Quantum free energy of scalar vibrations on a three-dimensional net with coordination 4 at T = 1/4

The infinite net has sites A, B and C in each cell (r₁,r₂,r₃). The bonds are A–B, A–C, A–C(1,0,0), A–C(0,−1,0), B–B(0,0,1), B–C and their translates, where a bare letter means cell 0. Each site has one displacement u, with mass 1 on A, C and 4 on B. Bonds have energy ½κ(u − u′)², with κ = 1 on every bond. With ħ and Boltzmann's constant 1, bound W, the excess of the quantum over the classical free energy per mode.

Bounds are rounded outwards (lower ones down, upper ones up), and the gaps between them come from the printed numbers.

W is the mean of g = T ln(sinh y/y), y = 2√x, over the eigenvalues x = ω² of D, the matrix of force constants with each row divided by the mass of its site. As a sum of T ln(1 + x/ν²) over Matsubara frequencies ν, g(x) has derivatives of alternating sign. The absolute entries of D map the site weights (2, 1, 2) to (15, 5/2, 15), at most 15/2 times as much, so x ≤ 15/2.

Each of the two sites A and C has one spring to mass 4 and three springs to mass 1, so Dᵢᵢ = 4 and (D²)ᵢᵢ = 4² + 1/4 + 3×1 = 77/4.
Site B has two springs to mass 4 and two springs to mass 1, so Dᵢᵢ = 1 and (D²)ᵢᵢ = 1² + 2×1/16 + 2×1/4 = 13/8.

For k = 0, 1, …, the moments mₖ = ⟨xᵏ⟩ begin 1, 3, 107/8, 553/8, 49089/128, 283829/128, 13490119/1024, 245194667/3072. The means of (15/2 − x)xᵏ begin 9/2, 73/8, 499/16, 17271/128, 168677/256, 3539621/1024.

A Gauss, Radau or Lobatto rule replaces the spectrum by a few weighted nodes with the same moments up to order K, fixing none, one or both ends of x's range as nodes. The others are the roots of a polynomial that is orthogonal under the weight which vanishes at those ends. The rule integrates a Hermite interpolant of g, whose remainder has one sign, so rules with a node at 0 give lower bounds and the others upper bounds.
K = 1: Lobatto gives (3/5) g(0) + (2/5) g(15/2), so W ≥ 0.308.
   Gauss gives g(3), so W ≤ 0.382.
K = 2: Radau gives (35/107) g(0) + (72/107) g(107/24), so W ≥ 0.351.
   Radau gives (162/197) g(73/36) + (35/197) g(15/2) ≈ 0.2271 + 0.1370, so W ≤ 0.365.
K = 3: Lobatto gives 0.2440 g(0) + 0.6540 g(499/146) + 0.1020 g(15/2) ≈ 0 + 0.2773 + 0.0786, so W ≥ 0.3559.
   Gauss, from the roots of 280x² − 1856x + 1823, gives 0.5743 g(1.199) + 0.4257 g(5.429) ≈ 0.1006 + 0.2584, so W ≤ 0.3590.
K = 4: Radau, from the roots of 29168x² − 231400x + 359579, gives 0.15435 g(0) + 0.518837 g(2.12096) + 0.326813 g(5.81239) ≈ 0 + 0.14884 + 0.20879, so W ≥ 0.35763.
   Radau, from the roots of 58448x² − 330340x + 264779, gives 0.49228 g(0.96697) + 0.456092 g(4.68489) + 0.05163225 g(15/2) ≈ 0.071063 + 0.247462 + 0.039802, so W ≤ 0.35833.
K = 5: Lobatto, from the roots of 4236464x² − 29561536x + 38391851, gives 0.1220 g(0) + 0.47641 g(1.7253) + 0.37091 g(5.2526) + 0.03064 g(15/2) ≈ 0 + 0.11467 + 0.21957 + 0.02362, so W ≥ 0.35786.
   Gauss, from the roots of 888016x³ − 8985680x² + 23811649x − 12635583, gives 0.37835 g(0.70527) + 0.37936 g(3.3002) + 0.2423 g(6.113) ≈ 0.04091 + 0.15642 + 0.16073, so W ≤ 0.35806.

Gaps are relative to the last row's midpoint, W ≈ 0.358, and K = 9 is skipped.
K | W ≥ | W ≤ | gap/W
6 | 0.357969 | 0.358018 | 0.014%
7 | 0.357989 | 0.358004 | 0.0042%
8 | 0.3579975 | 0.3580011 | 0.0010%
10 | 0.35799911 | 0.35799940 | 8.1×10⁻⁵%
These rules and 16 exact moments took 0.1 s. The Wigner–Kirkwood series begins 1/2 − 107/360 + 158/405 − 16363/25200 ≈ −0.05642, with growing terms from the second on. Over a range of T, K = 8 gives:
T | W ≥ | W ≤
1 | 0.120701 | 0.120702
1/2 | 0.221553 | 0.221554
1/4 | 0.357997 | 0.358002
1/8 | 0.49479 | 0.49499
1/16 | 0.6036 | 0.6048

The derivatives of √x and ln x alternate too, so the K = 10 rules put the zero-point energy per mode at 0.7979 ≤ ⟨ω⟩/2 ≤ 0.8007. For the classical free energy T⟨ln(ω/T)⟩ they give only the upper bound 0.4379, since the lower rule has a node at ω = 0.